Seven quantum particles joined as a network of 11 bonds: bounds from springs

Seven distinguishable particles of mass 1 move in the three-dimensional continuum at zero total momentum. They are bonded along 12, 14, 15, 23, 26, 27, 34, 35, 45, 56, 67, and H = Σpᵢ²/2mᵢ + Σ_bonds v(r), with ħ = 1. Bound the ground-state energy E for v = −1/r and v = r³.

Bounds are rounded outwards (lower ones down, upper ones up), and the constants in their formulas in the safe direction. Percentages come from the printed numbers.

If the kinetic energy is at least Σap², with each p conjugate to its bond, then E is at least the sum of the lowest levels e(a) of ap² + v. The naive split divides each particle's 1/2m equally among its bonds. Any springs kr²/2 on the bonds give a split that wastes nothing: if their ground state has ⟨r²⟩ = (3/2)D on a bond, then a = kD²/2 and p = Σₗ⟨rₗ·r⟩pₗ/⟨r²⟩ (optimized Hall–Post). In the tables D, a and e are rounded down in turn, and sums count each bond of a row. For k = 1 the normal modes' z = ω² solve (z − 3)(z⁵ − 19z⁴ + 138z³ − 474z² + 755z − 427) = 0, and are 1.22, 3, 3.32, 3.66, 4.77, 6.03, so Σω = ΣD ≈ 11.21.
bonds | naive a | D | a
12, 23 | 1/6 + 1/8 = 7/24 | 1.024182 | 0.524474
14, 34 | 1/6 + 1/6 = 1/3 | 1.025095 | 0.525409
15, 35 | 1/6 + 1/8 = 7/24 | 0.975199 | 0.475506
26 | 1/8 + 1/6 = 7/24 | 0.977739 | 0.477986
27 | 1/8 + 1/4 = 3/8 | 1.076618 | 0.579553
45 | 1/6 + 1/8 = 7/24 | 0.963627 | 0.464288
56 | 1/8 + 1/6 = 7/24 | 1.044158 | 0.545132
67 | 1/6 + 1/4 = 5/12 | 1.100853 | 0.605938

For v = −1/r, scaling gives e(a) = −0.25/a. The best springs obey k ∝ 1/D^(3/2), solved by iteration (0.06 s) and rounded.
bond | naive e | e at k = 1 | tuned k | D | a | e
12 (×2) | −0.8572 | −0.4767 | 0.84 | 1.1096 | 0.5171 | −0.4835
14 (×2) | −0.7500 | −0.4759 | 0.88 | 1.0786 | 0.5118 | −0.4885
15 (×2) | −0.8572 | −0.5258 | 0.97 | 1.0120 | 0.4967 | −0.5034
26 | −0.8572 | −0.5231 | 0.87 | 1.0877 | 0.5146 | −0.4859
27 | −0.6667 | −0.4314 | 0.67 | 1.2906 | 0.5579 | −0.4482
45 | −0.8572 | −0.5385 | 1 | 0.9891 | 0.4891 | −0.5112
56 | −0.8572 | −0.4587 | 0.8 | 1.1493 | 0.5283 | −0.4733
67 | −0.6000 | −0.4126 | 0.64 | 1.3330 | 0.5686 | −0.4397
Summing over bonds gives E ≥ −8.7671 (naive), −5.3211 (k = 1) and −5.3091 (tuned k). Parabolas α + 0.0933 kr²/2 that touch v lie above it, so envelope theory gives Σα + (3/2)Σω ≤ −7.0775 + 15.4481 × √0.0933, and E ≤ −2.3588. A Gaussian with variances sD has ⟨H⟩ ≤ 3.8621/s − 8.3425/√s, so E ≤ −4.5051 at s = 0.857. Write it as exp(−ρ²/4s). Any function of this hyperradius ρ sees at most −0.85825∇² − 33.895/ρ in 18 dimensions, the operator that reproduces those terms, so E ≤ −4.6319.
Thus −5.3091 ≤ E ≤ −4.6319. Relative to the best upper bound, the three splits fall short by 89%, 15% and 15%, and the envelope misses by 49%. Tuning the springs closes 2% of the gap left at k = 1.

For v = r³, scaling gives e(a) ≥ 3.45056 a^(3/5). The best springs obey k ∝ √D, solved by iteration (0.05 s) and rounded.
bond | naive e | e at k = 1 | tuned k | D | a | e
12 (×2) | 1.647 | 2.34273 | 0.97 | 1.041160 | 0.525746 | 2.34614
14 (×2) | 1.784 | 2.34524 | 0.97 | 1.044421 | 0.529045 | 2.35496
15 (×2) | 1.647 | 2.20893 | 0.95 | 0.997059 | 0.472210 | 2.19973
26 | 1.647 | 2.21584 | 0.95 | 0.994287 | 0.469588 | 2.19239
27 | 1.915 | 2.48739 | 0.99 | 1.084299 | 0.581973 | 2.49362
45 | 1.647 | 2.17751 | 0.94 | 0.987432 | 0.458260 | 2.16051
56 | 1.647 | 2.39767 | 0.98 | 1.059185 | 0.549717 | 2.40975
67 | 2.040 | 2.55473 | 1 | 1.106147 | 0.611780 | 2.56948
Summing over bonds gives E ≥ 19.052 (naive), 25.62694 (k = 1) and 25.62741 (tuned k). Parabolas α + 2.95 kr²/2 that touch v lie below it, so envelope theory gives Σα + (3/2)Σω ≥ −4.738 + 16.546 × √2.95, and E ≥ 23.680. A Gaussian with variances sD has ⟨H⟩ ≤ 4.1366/s + 74.082 s^(3/2), so E ≤ 25.714 at s = 0.268. Functions of its hyperradius see at most −0.91925∇² + 0.93187 ρ³ in 18 dimensions, so E ≤ 25.692.
Thus 25.62741 ≤ E ≤ 25.692. Relative to the best upper bound, the three splits fall short by 26%, 0.25% and 0.25%, and the envelope misses by 7.8%. Tuning the springs closes under 1% of the gap left at k = 1.